Weighted cluster bounds for the spinless t–V model on a chain with four-rings and four sites per cell at n = 3/8

Spinless fermions move on an infinite one-dimensional lattice with sites A, B, C and D in each cell. Each cell's bonds, with the far end's cell offset in brackets, are of three types:
  α: A–D, B–C
  β: C–D
  γ: C–D(1), D–C(1)
Coordination numbers are 1 for A and B, and 4 for C and D.

  H = Σ_bonds [−t T_ij + V n_i n_j],

with T_ij = c†_i c_j + h.c. and n_i = c†_i c_i. Here t = 1 and V = 2. There are n = 3/8 fermions per site, or 3/2 per cell, and e is the ground-state energy per site. How well do clusters of 2 to 14 sites bound e from below?

Bounds are rounded outwards (lower ones down, upper ones up). Unless stated otherwise, gaps and percentages come from the printed numbers.

Single bonds. Sharing each site's terms equally among its bonds writes H − μ Σ n_i, with μ = −2, as a sum of two-site operators h.
  α, 2 per cell (1 = A, 2 = D): h = −T_12 + 2 n_1 n_2 + 2 n_1 + 0.5 n_2. With N = 0 to 2 fermions the lowest levels are 0, 0 and 4.5.
  β, 1 per cell (1 = C, 2 = D): h = −T_12 + 2 n_1 n_2 + 0.5(n_1 + n_2). The levels are 0, −0.5 and 3.
  γ, 2 per cell (1 = C, 2 = D): the same h as β.
A cell has ⟨Σ n_i⟩ = 1.5, so e ≥ [2 × (0) − 0.5 + 2 × (−0.5) − 2 × 1.5]/4 = −1.1250.

Upper bounds come from trial states. Uncorrelated sites, filled at random, have energy 45/128. A Hartree–Fock state with about equal densities on equivalent sites gives e ≤ −0.4132. Matrix-product states of bond dimension 16, 40 and 100 give e ≤ −0.4334, −0.4360 and −0.4363. A gap is the distance from a lower bound to −0.4363, relative to the energy 45/128 + 0.4363 ≈ 0.7879 gained over the uncorrelated sites.

Anderson's clusters. Averaging a ground state over the lattice's symmetries keeps its energy and gives equivalent terms equal means. The equivalent sites are A ~ B and C ~ D. So if a cluster operator h has the same total coefficient, for each type of term, as one cell of H − μ Σ n_i, then 4e − 1.5μ = ⟨h⟩, which is at least the lowest level λ of h over all sectors of particle number. Each bound has its own best μ, and a cluster's means refer to a mixture of the lowest states of h with the right density. Several clusters (I, II, …) may share h, and then their λ add. In equal sharing, each of them counts once for every symmetric copy that it has per cell. The table gives the lower bound on e when each total is shared equally, and when the shares are optimized. Sites are named by position, so B1 is site B of cell 1.
row | sites | shape | bonds | largest sector | equal weights | optimized | gap | seconds
(a) | A0 C0 D0; A0 D0 C1 | path; path | 1α 1β; 1α 1γ | 3 | −0.8308 | −0.8291 | 50% | <0.1
(b) | A0 C0 D0 C1 | star | 1α 1β 1γ | 6 | −0.6585 | −0.6406 | 26% | <0.1
(c) | A0 C0 D0 C1 D1 | 4-ring, one dangling site | 1α 2β 2γ | 10 | −0.7469 | −0.6269 | 24% | <0.1
(d) | C0 A1 C1 D1 C2 | star | 1α 1β 2γ | 10 | −0.5776 | −0.5445 | 14% | <0.1
(e) | A0 B0 C0 D0 C1 D1 | 4-ring, two dangling sites | 2α 2β 2γ | 20 | −0.6400 | −0.6179 | 23% | <0.1
(f) | C0 A1 B1 C1 D1 C2 | tree | 2α 1β 2γ | 20 | −0.6263 | −0.5267 | 11% | 0.1
(g) | C0 D0 A1 C1 D1 C2 D2 | two 4-rings, one dangling site | 1α 3β 4γ | 35 | −0.6848 | −0.5272 | 12% | 0.1
(h) | A0 D0 A1 B1 C1 D1 D2 | tree | 3α 1β 2γ | 35 | −0.5805 | −0.5093 | 9.3% | 0.1
(i) | C0 D0 A1 B1 C1 D1 C2 D2 | two 4-rings, two dangling sites | 2α 3β 4γ | 70 | −0.5715 | −0.5114 | 9.5% | 0.1
(j) | C0 D0 A1 C1 D1 C2 D2 C3 D3 | three 4-rings, one dangling site | 1α 4β 6γ | 126 | −0.7187 | −0.5272 | 12% | 0.5
(k) | A0 C0 D0 A1 B1 C1 D1 C2 D2 | two 4-rings, three dangling sites | 3α 3β 4γ | 126 | −0.5686 | −0.4969 | 7.7% | 0.5
(l) | C0 D0 A1 B1 C1 D1 C2 D2 C3 D3 | three 4-rings, two dangling sites | 2α 4β 6γ | 252 | −0.6391 | −0.5108 | 9.5% | 0.6
(m) | C0 D0 A1 B1 C1 D1 A2 C2 D2 C3 | two 4-rings, four dangling sites | 3α 3β 5γ | 252 | −0.5633 | −0.4860 | 6.3% | 0.9
(n) | C0 D0 C1 D1 A2 B2 C2 D2 C3 D3 C4 D4 | four 4-rings, two dangling sites | 2α 5β 8γ | 924 | −0.6754 | −0.5096 | 9.3% | 1
(o) | C0 D0 A1 B1 C1 D1 A2 B2 C2 D2 C3 D3 | three 4-rings, four dangling sites | 4α 4β 6γ | 924 | −0.5333 | −0.4661 | 3.8% | 0.8
(p) | C0 D0 C1 D1 A2 B2 C2 D2 C3 D3 C4 D4 C5 D5 | five 4-rings, two dangling sites | 2α 6β 10γ | 3432 | −0.6769 | −0.5096 | 9.3% | 9
(q) | C0 D0 A1 B1 C1 D1 A2 B2 C2 D2 A3 C3 D3 C4 | three 4-rings, six dangling sites | 5α 4β 7γ | 3432 | −0.5271 | −0.4605 | 3.1% | 13
With equal weights (c), (e), (f), (g), (h), (j), (l), (n) and (p) each lose to some smaller cluster. Optimized, (f) with 6 sites beats every equal-weight row. At equal size, optimized (d) beats (c), (f) beats (e), (h) beats (g), (k) beats (j), (m) beats (l), (o) beats (n) and (q) beats (p) despite having fewer bonds.

Number the sites as listed, from 1. Row (a) has bonds α 13, β 23 in I and α 12, γ 23 in II. Its optimized weights, at μ = 0.81, round to
  h on I = −0.67 T_13 − T_23 + 1.33 n_1 n_3 + 2 n_2 n_3 − 0.54 n_1 − 0.35 n_2 − 0.19 n_3.
  h on II = −1.33 T_12 − 2 T_23 + 2.67 n_1 n_2 + 4 n_2 n_3 − 1.08 n_1 − 0.39 n_2 − 0.69 n_3.
With 0, 1, 2, … fermions the lowest levels are about 0.00, −1.512, −1.514, 2.25 on I; 0.00, −3.019, −3.017, 4.51 on II. The proved minima give e ≥ [−1.5140 − 3.0194 + 0.81 × 1.5]/4 = −0.8296. A separate certificate, not shown, has less rounded coefficients, and its own minima over all particle numbers give −0.8291.

Row (d) has bonds α 24, β 34, γ 14 45. Its optimized weights, at μ = 0.07, round to
  h = −2 T_24 − T_34 − 2(T_14 + T_45)/2 + 4 n_2 n_4 + 2 n_3 n_4 + 4(n_1 n_4 + n_4 n_5)/2 − 0.14 n_2 − 0.91(n_1 + n_5)/2 − 0.46 n_3 + 1.23 n_4.
The levels are about 0.00, −2.282, −2.17, −2.275, −2.288, 9.72. The proved minimum gives e ≥ [−2.2877 + 0.07 × 1.5]/4 ≥ −0.5457. A separate certificate with less rounded coefficients gives −0.5445.

Row (f) has bonds α 25 34, β 45, γ 15 56. Its optimized weights, at μ = 0.1, round to
  h = −1.79 T_25 − 0.21 T_34 − T_45 − 2(T_15 + T_56)/2 + 1.96 n_2 n_5 + 2.04 n_3 n_4 + 2 n_4 n_5 + 4(n_1 n_5 + n_5 n_6)/2 − 0.21 n_2 + 0.01 n_3 − 0.86(n_1 + n_6)/2 − 0.27 n_4 + 0.93 n_5.
The levels are about 0.00, −2.250, −2.259, −2.20, −2.260, −0.11, 9.60. The proved minimum gives e ≥ [−2.2601 + 0.1 × 1.5]/4 ≥ −0.5276. A separate certificate with less rounded coefficients gives −0.5267.

Row (h) has bonds α 12 36 45, β 56, γ 25 57. In its certificate, at μ = 0.1, h is the sum over rows of the coefficient times the average of the operators.
operators | equal share | mean at equal shares (uncertified) | optimized coefficient, rounded
T_ij on α bonds, total −2:
  T_12 | 1/3 | 0.77 | −0.26
  T_36 | 1/3 | 0.77 | −0.19
  T_45 | 1/3 | 0.39 | −1.55
T_ij on γ bonds, total −2:
  T_25 | 1/2 | 0.38 | −1.17
  T_57 | 1/2 | 0.58 | −0.83
n_i n_j on α bonds, total 4:
  n_1 n_2 | 1/3 | 0.02 | 1.67
  n_3 n_6 | 1/3 | 0.02 | 1.24
  n_4 n_5 | 1/3 | 0.01 | 1.09
n_i n_j on γ bonds, total 4:
  n_2 n_5 | 1/2 | 0.05 | 2.33
  n_5 n_7 | 1/2 | 0.01 | 1.67
n_i on A and B, total −0.2:
  n_1 | 1/3 | 0.55 | −0.01
  n_3 | 1/3 | 0.55 | 0
  n_4 | 1/3 | 0.15 | −0.19
n_i on C and D, total −0.2:
  n_2 | 1/4 | 0.34 | −0.21
  n_5 | 1/4 | 0.36 | 0.67
  n_6 | 1/4 | 0.34 | −0.27
  n_7 | 1/4 | 0.30 | −0.39
The terms that leave no choice add −T_56 + 2 n_5 n_6.
The levels are about 0.00, −2.170, −2.187, −2.187, −2.189, −0.88, 0.97, 9.60. The proved minimum gives e ≥ [−2.1894 + 0.1 × 1.5]/4 ≥ −0.5099. A separate certificate with less rounded coefficients gives −0.5093. Equal weights let ⟨n_3⟩ exceed ⟨n_4⟩ by 0.40, and the optimum brings both to about 0.44.

Reweighting (h) gains 0.0712, or 49% of its gap at equal weights. By the unrounded bounds of separate runs, reweighting only n_i gives 55% of that gain, only T_ij gives 37% and only n_i n_j gives 12%. Reweighting all but n_i gives 55%, all but T_ij gives 78% and all but n_i n_j gives 99%.

The gap 0.0730 of (h) splits among the terms of H by the difference of their uncertified means:
term | coefficient per site | mean in the bound | in the best trial state | part of the gap
T_ij on α bonds | −0.5 | 0.612 | 0.638 | −0.013
T_ij on β bonds | −0.25 | 0.337 | 0.278 | 0.015
T_ij on γ bonds | −0.5 | 0.369 | 0.257 | 0.056
n_i n_j on α bonds | 1 | 0.017 | 0.015 | −0.002
n_i n_j on β bonds | 0.5 | 0.036 | 0.042 | 0.003
n_i n_j on γ bonds | 1 | 0.031 | 0.045 | 0.014

Result: −0.4605 ≤ e ≤ −0.4363, a gap of 3.1%. The lower bound comes from row (q), by a separate certificate that is not shown. The best mean-field energy found, −0.4132, is too high by 0.0231 to 0.0473.